Covering a molecule with small reduced density matrices: 9 electrons in 7 orbitals of the radical cation of acrylamide

C₃H₅NO⁺, the radical cation of acrylamide (SMILES C=CC(N)=O, with its heavy atoms numbered from the left). Bond lengths in Å: C2–C3 1.56; C3–N 1.31; C3–O 1.20. We keep 9 electrons in 7 delocalized ROHF/6-31G orbitals of the doublet, named by their main parts, and freeze the other 28. Filled in the mean field: 1 = sp(O), 2 = σ(C2–C3), 3 = π(C3–O) + π(C3–N), 4 = π(C3–O) − π(C3–N). Half filled: 5 = p(O). Empty: 6 = π*(N–C3–O), 7 = σ*(C2–C3).

H = Σ h_pq E_pq + ½ Σ (pq|rs)(E_pq E_rs − δ_qr E_ps), where E_pq = a_p†a_q + b_p†b_q, and a and b annihilate up and down electrons. Our bounds are for this finite model, defined by these rounded integrals, with h_pq = h_qp, (pq|rs) = (qp|rs) = (rs|pq) and all others zero. Repulsion integrals under 10 were replaced by their mean field. All energies are in millihartree.
h11 = −5064, h22 = −4006, h33 = −4469, h44 = −3399, h55 = −4615, h66 = −3570, h77 = −2871, h12 = −1, h15 = −37, h23 = 23, h25 = −381, h27 = 344, h34 = −562, h35 = −1, h36 = −180, h46 = −467, h56 = 3, h57 = −266
(11|11) = 902, (11|22) = 314, (11|33) = 585, (11|44) = 327, (11|55) = 707, (11|66) = 380, (11|77) = 281, (22|22) = 651, (22|33) = 376, (22|44) = 302, (22|55) = 372, (22|66) = 461, (22|77) = 608, (33|33) = 555, (33|44) = 373, (33|55) = 557, (33|66) = 451, (33|77) = 344, (44|44) = 501, (44|55) = 332, (44|66) = 409, (44|77) = 289, (55|55) = 716, (55|66) = 398, (55|77) = 338, (66|66) = 534, (66|77) = 437, (77|77) = 629
(13|13) = 70, (14|14) = 27, (15|15) = 107, (16|16) = 26, (23|23) = 12, (25|25) = 52, (26|26) = 29, (27|27) = 143, (34|34) = 120, (35|35) = 24, (36|36) = 96, (46|46) = 94, (57|57) = 26, (67|67) = 24
(11|12) = 12, (11|23) = −12, (11|25) = 112, (11|27) = −25, (11|34) = 197, (11|36) = 126, (11|46) = 125, (11|57) = 77, (22|12) = −11, (22|15) = 18, (22|25) = −70, (22|27) = −41, (22|36) = −79, (22|46) = 50, (22|57) = −12, (33|25) = 62, (33|27) = −60, (33|34) = 117, (33|36) = 48, (33|46) = 85, (33|57) = 49, (44|25) = 12, (44|27) = −47, (44|34) = −57, (44|36) = 31, (44|46) = −77, (44|57) = 22, (55|25) = 102, (55|27) = −24, (55|34) = 159, (55|36) = 88, (55|46) = 105, (55|57) = 66, (66|27) = −106, (66|36) = −60, (66|46) = 28, (66|57) = 29, (77|15) = 14, (77|25) = −75, (77|36) = −79, (77|46) = 41, (77|57) = −30
(12|15) = 23, (13|14) = 43, (13|16) = 39, (14|16) = 26, (15|17) = 19, (23|26) = −15, (23|67) = 14, (25|27) = −12, (25|34) = 45, (25|36) = 40, (25|46) = 19, (25|57) = 26, (26|37) = 13, (26|67) = −25, (27|34) = 12, (27|36) = 38, (27|46) = −12, (27|57) = −41, (34|36) = 55, (34|46) = 84, (34|57) = 21, (35|45) = 13, (35|56) = 11, (36|57) = 14, (37|67) = −12, (46|57) = 14

We want to raise a lower bound on the energy E of the lowest doublet by treating small clusters of orbitals exactly. Which clusters should they be, and how much does it matter that they agree where they overlap? The variational 2-RDM (two-electron reduced density matrix) lower bound, or bootstrap, is a semidefinite program. Its unknowns are the one- and two-body moments (expectation values), and it minimizes ⟨H⟩ under conditions that the true state meets. The moments that it finds, the minimizer, need not be those of any state. They can be taken real, and averaged over spin rotations. For an open shell, averaging over rotations makes the program smaller but the bound weaker. We start with the sum rules ⟨N⟩ = 9, ⟨E_pq N⟩ = 9⟨E_pq⟩ and ⟨S²⟩ = ¾, and with ⟨O†O⟩ ≥ 0 for every O that removes two electrons (the P condition), adds two (Q) or moves one (G). At each step we try several further conditions, and keep the cheapest that gains at least half as much as the best.

For orbital 1, say, α1 = a1†a1, β1 = b1†b1, α1′ = 1 − α1, n1 = E11, m1 = 2 − n1, q1 = n1 − 1, S1 is its spin, and z1, s1 and d1 project on zero, single and double occupation. A configuration lists the number of electrons in each orbital. The upper bound comes from a truncated configuration-interaction (CI) trial state, here CI in the configurations 2222100, 2220120, 2022102, 2112210, 2202120, 2212110, 2122101, 2112111, 2121210, 2122200, 2122002 and 2022120, at −23515.096. Its main configurations, with their weights rounded down, are 2222100 96.8%, 2220120 0.76%, 2022102 0.53%, 2112210 0.45%, 2202120 0.44%, 2212110 0.29%. We build several such states with the help of full CI, which is affordable here, and pick one with a small error. Full CI also guides the search, by showing how much is left to gain. Numbers are computed in floating point unless they are called proved. Proved bounds are rounded outwards. Unproved energies and gains can be off by 1 in their last digit, as we round them so that they add up. Working uses the printed numbers, an expectation value given without working uses the unrounded moments, and a 0 may be a small number rounded.

Step 1. P, Q and G give −23529.735, which leaves a gap of 14.639. We show a few of the moments, rounded, in units of 10⁻⁴. We mostly pick ones that differ a lot from the trial state's, or that a test below depends on.
moment | meaning | trial state | minimizer
d7 | σ*(C2–C3) doubly occupied | 60 | 109
q5 | excess electrons in p(O) | 67 | 343
s5 | p(O) singly occupied | 9920 | 9648
m2n7 | holes in σ(C2–C3) times electrons in σ*(C2–C3) | 255 | 446
m2q5 | holes in σ(C2–C3) times excess electrons in p(O) | 67 | 220
S3·S7 | spin correlation of orbital 3 and σ*(C2–C3) | 4 | 32
E72² | a pair from σ(C2–C3) to σ*(C2–C3) | −1434 | −1792
Against the trial state, the minimizer changes the terms of H that move no electrons by +23.97. Among the others, it saves most on moving a pair from σ(C2–C3) to σ*(C2–C3) (−5.12), then an electron from orbital 3 to π*(N–C3–O) (−4.77), then two electrons from σ(C2–C3) and orbital 3 to p(O) and π*(N–C3–O) (−4.60).

Erdahl's T1 condition is ⟨O†O + OO†⟩ ≥ 0 for any sum O of products of three annihilators. The three-body terms cancel. T2 is like T1, but for products of a creator followed by two annihilators. The negative eigenvalues of the whole T1 matrix, over spin orbitals, add up to −1375 in those units, with most weight on products of the orbitals 267 (14%), 237 (14%), 257 (13%) and 346 (12%). Those of T2 add up to −7440, led by 6†27 (5%), 2†26 (4%), 6†36 (4%) and 2†23 (3%).

To find the numbered tests, we scan thousands of simple inequalities at the minimizer, and pick a few that it breaks, favouring short ones with a large estimated gain.

(1) An odd number of electrons in σ(C2–C3), p(O) and σ*(C2–C3) leaves a net spin. With Y = m2 − q5 − n7 and T = S2 + S5 + S7, Y + 2Tz is odd, so its square is at least 1, and averaging over rotations gives 3Y² + 4T² ≥ 3.
⟨Y²⟩ = ⟨1 + m2 + n7 + 2 z2 − s5 + 2 d7 − 2 m2q5 − 2 m2n7 + 2 q5n7⟩ = 10000 + 287 + 243 + 2(105) − 9648 + 2(109) − 2(220) − 2(446) + 2(114) = 206
⟨T²⟩ = ⟨¾ s2 + ¾ s5 + ¾ s7 + 2 S2·S5 + 2 S2·S7 + 2 S5·S7⟩ = ¾(78) + ¾(9648) + ¾(25) + 2(−36) + 2(−6) + 2(−27) ≈ 7175
⟨3Y² + 4T² − 3⟩ = 3(206) + 4(7175) − 30000 = −682, which is impossible. The trial state gives 73.

(2) The spin of orbital 3 can couple to σ*(C2–C3) only while that holds one electron, and S3·S7 is −¾ in a singlet and ¼ in a triplet. So S3·S7 ≤ ¼ s7.
⟨¼ s7 − S3·S7⟩ = ¼(25) − 32 = −25.75, which is impossible. The trial state gives 3.6.

We can ask that a few orbitals have a positive reduced density matrix, with only the electron numbers and spins that the other orbitals can complete. Its higher moments are new unknowns, shared with any other condition on those orbitals.
A condition's cost is its number of Lagrange multipliers: one for an equation or inequality, and r(r + 1)/2 for each spin block with r rows, which makes 3724 for P, Q and G. Its least eigenvalue is that of its matrix at the current minimizer, in the moments' units, with a row for each distinct product of operators. Its gain is the rise in the bound when we add it and solve again. A density matrix has a row for each allowed state. Higher moments are chosen to make the least eigenvalue as large as possible, even where kept conditions share them.
We rank the small sets of orbitals by an estimate of their gain, and try the leading ones and a few others. Once we have kept two sets of four orbitals, we rank only sets of three, and try a set of four only if a test points to it or it was a runner-up in the last step.
condition | cost | least eigenvalue | gain
density matrix of {3,7} | 15 | −13 | 0.222
density matrix of {2,5,7} | 104 | −3.0 | 2.187
density matrix of {2,6,7} | 104 | −1.9 | 0.446
density matrix of {3,4,6} | 104 | −5.1 | 1.506
density matrix of {3,5,7} | 104 | −3.9 | 0.377
density matrix of {2,3,4,6} | 847 | −1.8 | 2.719
density matrix of {3,4,5,6} | 847 | −1.9 | 3.564
We keep the density matrix of {2,5,7}, and the gap falls to 12.452.

T2′ extends T2 by letting each of its two squares add its own single annihilators, on any of the same orbitals, to O. Braces limit O to some orbitals. Doublet or quartet limits O to that spin. Three-positivity is ⟨O†O⟩ ≥ 0 for every O with terms of degree one and three, with the three-body moments as new unknowns.
How much of that density matrix was needed? Each of these follows from it, and is tried in its place.
condition | cost | least eigenvalue | gain | part of its gain
T1 on {2,5,7} | 37 | −29 | 0.669 | 31%
quartet T2 on {2,5,7} | 45 | −26 | 0.526 | 24%
density matrices of {2,5}, {2,7} and {5,7} | 45 | −1.7 | 0.033 | 2%
T2′ on {2,5,7} | 606 | −44 | 0.997 | 46%
T1 on {2,5,7} plus T2′ on {2,5,7} | 643 | – | 1.525 | 70%
three-positivity on {2,5,7} | 1094 | −40 | 2.158 | 99%

Step 2.
moment | meaning | trial state | minimizer
d6 | π*(N–C3–O) doubly occupied | 124 | 203
q5 | excess electrons in p(O) | 67 | 266
s5 | p(O) singly occupied | 9920 | 9713
m4n6 | holes in orbital 4 times electrons in π*(N–C3–O) | 323 | 608
E72² | a pair from σ(C2–C3) to σ*(C2–C3) | −1434 | −1781

(3) An odd number of electrons in orbitals 3, 4 and 6 leaves a net spin. With Y = m3 + m4 − n6 − 1 and T = S3 − S4 + S6, Y + 2Tz is odd, so 3Y² + 4T² ≥ 3.
⟨Y²⟩ = ⟨1 − m3 − m4 + 3 n6 + 2 z3 + 2 z4 + 2 d6 + 2 m3m4 − 2 m3n6 − 2 m4n6⟩ = 10000 − 352 − 373 + 3(518) + 2(86) + 2(139) + 2(203) + 2(192) − 2(527) − 2(608) = 9799
⟨T²⟩ = ⟨¾ s3 + ¾ s4 + ¾ s6 − 2 S3·S4 + 2 S3·S6 − 2 S4·S6⟩ = ¾(181) + ¾(94) + ¾(112) − 2(32) + 2(−94) − 2(−25) ≈ 88
⟨3Y² + 4T² − 3⟩ = 3(9799) + 4(88) − 30000 = −251, which is impossible. The trial state gives 382.

(4) W = 2 S3·S6 + S5·S6 vanishes unless π*(N–C3–O) has an unpaired electron. If only orbital 3 has one too, W ≥ −3/2, and if only 5 has, W ≥ −¾. If both have, W is ¾ in the quartet and −¾ ± ½√3 in the doublets. So, rounding down, W ≥ −(13/8) s6.
⟨(13/8) s6 + 2 S3·S6 + S5·S6⟩ = (13/8)(112) + 2(−94) + (−26) = −32, which is impossible. The trial state gives 49.

An independent density matrix keeps its higher moments to itself, which matters only if it has two or more orbitals in common with another.
condition | cost | least eigenvalue | gain if independent | gain
density matrix of {2,3,4} | 104 | −3.3 | – | 0.308
density matrix of {2,4,7} | 104 | −0.80 | 0.132 | 0.171
density matrix of {3,4,6} | 104 | −5.0 | – | 1.411
density matrix of {3,5,6} | 104 | −3.3 | – | 0.860
density matrix of {2,3,4,6} | 847 | −1.6 | – | 2.450
density matrix of {3,4,5,6} | 847 | −1.7 | – | 3.494
We keep the density matrix of {3,4,5,6}, and the gap falls to 8.958.

Step 3.
moment | meaning | trial state | minimizer
m4 | holes in orbital 4 | 170 | 292
m2n7 | holes in σ(C2–C3) times electrons in σ*(C2–C3) | 255 | 390
n6n7 | electrons in π*(N–C3–O) times electrons in σ*(C2–C3) | 15 | 220
E62² | a pair from σ(C2–C3) to π*(N–C3–O) | −344 | −815
E72² | a pair from σ(C2–C3) to σ*(C2–C3) | −1434 | −1718

The negative eigenvalues of T1 add up to −815, led by 257 (11%), 237 (11%), 247 (10%) and 267 (9%). Those of T2 add up to −4539, led by 6†27 (6%), 2†26 (4%), 3†27 (3%) and 2†23 (3%).

(5) This tests the amplitude for moving a pair from σ(C2–C3) to π*(N–C3–O) with the T1 operators u = a2b2a7, v = a2a7b7 and w = a6b6a7, writing (u,v) for ⟨u†v + vu†⟩.
(u,u) = ⟨α2β2α7 + α2′β2′α7′⟩ = ⟨½ n7 + z2 − ½ m2n7⟩ = ½(220) + 94 − ½(390) = 9
(v,v) = ⟨α2α7β7 + α2′α7′β7′⟩ = ⟨½ m2 + d7 − ½ m2n7⟩ = ½(269) + 87 − ½(390) = 26.5
(w,w) = ⟨α6β6α7 + α6′β6′α7′⟩ = ⟨1 − n6 − ½ n7 + d6 + ½ n6n7⟩ = 10000 − 462 − ½(220) + 161 + ½(220) = 9699
(u,v) = ⟨b7†b2α2′ − b7†b2α7⟩ = ⟨−½ E72n7 + ½ E72m2⟩ = −½(−17) + ½(−1) = 8
(u,w) = ⟨a6†b6†b2a2⟩ = ⟨½ E62²⟩ = ½(−815) = −407.5
(v,w) = ⟨−a6†b6†b7a2⟩ = ⟨−½ E62E67⟩ = −½(−2) = 1
For O = 20u − 4v + w, (O,O) = 400(9) + 16(26.5) + 9699 − 160(8) + 40(−407.5) − 8(1) = −3865, which is impossible. The trial state gives 4735.

condition | cost | least eigenvalue | gain if independent | gain
density matrix of {2,3,4} | 104 | −1.7 | 0.039 | 0.043
density matrix of {2,4,6} | 104 | −1.4 | 0.050 | 0.077
density matrix of {2,6,7} | 104 | −1.8 | 0.575 | 0.648
density matrix of {5,6,7} | 104 | 0.18 | 0.000 | 0.013
density matrix of {2,3,4,6} | 847 | −0.80 | 0.828 | 0.923
density matrix of {2,3,6,7} | 847 | −0.92 | 1.661 | 1.760
We keep the density matrix of {2,3,6,7}, and the gap falls to 7.198.

Step 4. The unit is now 10⁻⁵.
moment | meaning | trial state | minimizer
m4 | holes in orbital 4 | 1696 | 2696
s5 | p(O) singly occupied | 99195 | 98396
z1 | sp(O) empty | 0 | 83
S1·S4 | spin correlation of sp(O) and orbital 4 | 0 | 17
E72² | a pair from σ(C2–C3) to σ*(C2–C3) | −14341 | −16073
Against the trial state, the minimizer changes the terms of H that move no electrons by +12.09. Among the others, it saves most on moving a pair from σ(C2–C3) to σ*(C2–C3) (−2.48), then two electrons from σ(C2–C3) and orbital 3 to π*(N–C3–O) and σ*(C2–C3) (−1.67), then two electrons from orbital 4 and p(O) to π*(N–C3–O) and σ*(C2–C3) (−1.46).

(6) The spin of orbital 4 can couple to sp(O) only while that holds one electron. So S1·S4 ≤ ¼ s1.
⟨¼ s1 − S1·S4⟩ = ¼(9) − 17 = −14.75, which is impossible. The trial state gives 0.

condition | cost | least eigenvalue | gain if independent | gain
density matrix of {1,4} | 15 | −7.5 | – | 0.017
density matrix of {1,3,4} | 104 | −3.3 | 0.027 | 0.027
density matrix of {1,4,5} | 104 | −2.0 | 0.022 | 0.070
density matrix of {1,4,7} | 104 | −5.8 | – | 0.050
density matrix of {1,6,7} | 104 | −1.5 | 0.013 | 0.014
density matrix of {2,3,4,6} | 847 | −3.6 | 0.322 | 0.686
We keep the density matrix of {2,3,4,6}, and the gap falls to 6.512.

In one more step we solve with 7 conditions, but the one that we would keep narrows the gap by only 3%. We stop without it.

These four additions cost 2645. Leaving out each addition in turn would lose 1.407, 1.879, 1.523 and 0.686. For comparison, P, Q and G would leave 8.919 with the density matrices of all triples at a cost of 3640, or 8.795 with all of T1 at a cost of 6958, or 2.673 with all of T2′ at a cost of 74781.

For the member of the multiplet with Sz = S, which S₊ annihilates, instead of the average over rotations, P, Q and G alone would cost 10675 and leave an energy gap of 8.909.

For the conditions that we kept, the Lagrange multipliers write H as a constant plus terms with nonnegative expectation values (a sum-of-squares certificate, too long to print). Rounding them and the trial state, checking in exact arithmetic and rounding the result outwards proves −23521.609 ≤ E ≤ −23515.096.
Evaluating the certificate in the trial state shows where the remaining gap is, rounded so as to add up: 0.035 in P, 1.059 in Q, 3.696 in G, 0.470 in the density matrix of {2,5,7}, 0.236 in the density matrix of {3,4,5,6}, 0.694 in the density matrix of {2,3,6,7} and 0.322 in the density matrix of {2,3,4,6}. Full CI gives −23517.286, so 2.190 of the gap is the trial state's own error.